Counting the levels of the field of an exponential charge

In the continuum in three dimensions, H = −½∇² + V(r) in atomic units, with V(r) = −1/r + (1/r + 0.25)e^(−0.5r). For E = −0.005, −0.009 and −0.02, limit the number N(ℓ) of levels below E with angular momentum ℓ, and the total Σ(2ℓ + 1)N(ℓ).

Limits and their constants are rounded outwards to the digits shown (lower ones down, upper ones up), before being turned into whole counts. The tables' limits come from the printed numbers.

In t = ln r, N(ℓ) counts the levels of −d²/dt² − q below −λ², where λ = ℓ + ½ and q = r²(E − V)/0.5. At E = −0.005, q = 2r − 0.01r² + (−2r − 0.5r²)e^(−0.5r), which peaks at r ≈ 100 and vanishes at 200. As q ≤ 100 ≤ 10.5², only ℓ ≤ 9 can count (Hardy). Each nodal interval needs its own share of ∫q₊^p dt, where q₊ = max(q, 0) (Bargmann for p = 1, otherwise Glaser–Martin–Grosse–Thirring):
∫q₊ dt ≈ 194.00001, times 1/2, gives N ≤ 97.01/λ
∫q₊² dt ≈ 13280.4, times 3/16, gives N ≤ 2491/λ³
∫q₊⁴ dt ≈ 9.1415×10⁷, times 945/8192, gives N ≤ 10550000/λ⁷
∫√q₊ dt ≈ 28.200, times 2/π, gives N ≤ 17.96, as V is monotonic (Calogero–Cohn)
Solvable wells in t, with y ∝ r^b, give both limits. Morse's c + A(2y − y²) has ⌈(√A − √(λ² − c))/|b| − ½⌉ levels. A negative count means none. Interval arithmetic proves:
(a) Aimed at ℓ = 0, y = r/100 allows q ≥ −2.35 + 100(2y − y²), so N ≥ ⌈9.500 − √(λ² + 2.35)⌉.
(b) Aimed at ℓ = 0, y = r/100 allows q ≤ 100(2y − y²), so N ≤ ⌈9.500 − λ⌉.
The table has the three integral limits that depend on λ, which are to be rounded down, and the lettered ones, which are to be rounded up. Then come the range that all the limits prove, Calogero and Cohn's included, and the true N from a validated node count.
ℓ | p=1 | p=2 | p=4 | (a) | (b) | proved | N
0 | 194.1 | 20000 | 1360000000 | 7.88 | 9.00 | 8–9 | 9
1 | 64.7 | 739 | 618000 | 7.35 | 8.00 | 8 | 8
2 | 38.9 | 160 | 17300 | 6.56 | 7.00 | 7 | 7
3 | 27.8 | 58.1 | 1640 | 5.67 | 6.00 | 6 | 6
4 | 21.6 | 27.4 | 283 | 4.74 | 5.00 | 5 | 5
5 | 17.7 | 14.98 | 69.3 | 3.79 | 4.00 | 4 | 4
6 | 14.93 | 9.08 | 21.6 | 2.82 | 3.00 | 3 | 3
7 | 12.94 | 5.91 | 7.91 | 1.84 | 2.00 | 2 | 2
8 | 11.5 | 4.06 | 3.30 | 0.86 | 1.00 | 1 | 1
9 | 10.3 | 2.91 | 1.52 | −0.13 | 0.00 | 0 | 0
The total, 285, is bracketed by 8 + 24 + 35 + 42 + 45 + 44 + 39 + 30 + 17 = 284 and 9 + 24 + 35 + 42 + 45 + 44 + 39 + 30 + 17 = 285. For ℓ ≤ 9, Bargmann alone allows 1880, and all the integrals 841.

At E = −0.009, q = 2r − 0.018r² + (−2r − 0.5r²)e^(−0.5r), which peaks at r ≈ 56 and vanishes at 111. As q ≤ 55.56 ≤ 7.5², only ℓ ≤ 6 can count. The integrals are about 105.11, 4063.6, 8697100 and 20.188, so N ≤ 52.56/λ, 762.0/λ³, 1004000/λ⁷ and 12.86.
(a) Aimed at ℓ = 0, y = r/56 allows q ≥ −2.58 + 58(2y − y²), so N ≥ ⌈7.115 − √(λ² + 2.58)⌉.
(b) Aimed at ℓ = 4, y = r/56 allows q ≤ 0.7 + 55(2y − y²), so N ≤ ⌈6.917 − √(λ² − 0.7)⌉ for λ² > 0.7.
(c) Aimed at ℓ = 0, y = r/60 allows q ≤ 0.07 + 59(2y − y²), so N ≤ ⌈7.182 − √(λ² − 0.07)⌉.
ℓ | p=1 | p=2 | p=4 | (a) | (b) | (c) | proved | N
0 | 105.2 | 6100 | 129000000 | 5.43 | none | 6.76 | 6–7 | 6
1 | 35.1 | 226 | 58800 | 4.91 | 5.68 | 5.71 | 5–6 | 6
2 | 21.1 | 48.8 | 1650 | 4.14 | 4.57 | 4.70 | 5 | 5
3 | 15.1 | 17.8 | 157 | 3.26 | 3.52 | 3.70 | 4 | 4
4 | 11.7 | 8.37 | 26.9 | 2.33 | 2.50 | 2.69 | 3 | 3
5 | 9.56 | 4.59 | 6.60 | 1.38 | 1.49 | 1.69 | 2 | 2
6 | 8.09 | 2.78 | 2.05 | 0.41 | 0.48 | 0.69 | 1 | 1
The total, 139, is bracketed by 6 + 15 + 25 + 28 + 27 + 22 + 13 = 136 and 7 + 18 + 25 + 28 + 27 + 22 + 13 = 140.

At E = −0.02, q = 2r − 0.04r² + (−2r − 0.5r²)e^(−0.5r), which peaks at r ≈ 25 and vanishes at 50.0. As q ≤ 25 ≤ 5.5², only ℓ ≤ 4 can count. The integrals are about 44.000001, 785.23, 348540 and 12.445, so N ≤ 22.01/λ, 147.3/λ³, 40210/λ⁷ and 7.93.
(a) Aimed at ℓ = 0, y = r/25 allows q ≥ −3.07 + 28(2y − y²), so N ≥ ⌈4.791 − √(λ² + 3.07)⌉.
(b) Aimed at ℓ = 0, y = r/25 allows q ≤ 25(2y − y²), so N ≤ ⌈4.500 − λ⌉.
ℓ | p=1 | p=2 | p=4 | (a) | (b) | proved | N
0 | 44.1 | 1180 | 5150000 | 2.96 | 4.00 | 3–4 | 4
1 | 14.7 | 43.7 | 2360 | 2.48 | 3.00 | 3 | 3
2 | 8.81 | 9.43 | 65.9 | 1.73 | 2.00 | 2 | 2
3 | 6.29 | 3.44 | 6.25 | 0.87 | 1.00 | 1 | 1
4 | 4.90 | 1.62 | 1.08 | −0.04 | 0.00 | 0 | 0
The total, 30, is bracketed by 3 + 9 + 10 + 7 = 29 and 4 + 9 + 10 + 7 = 30.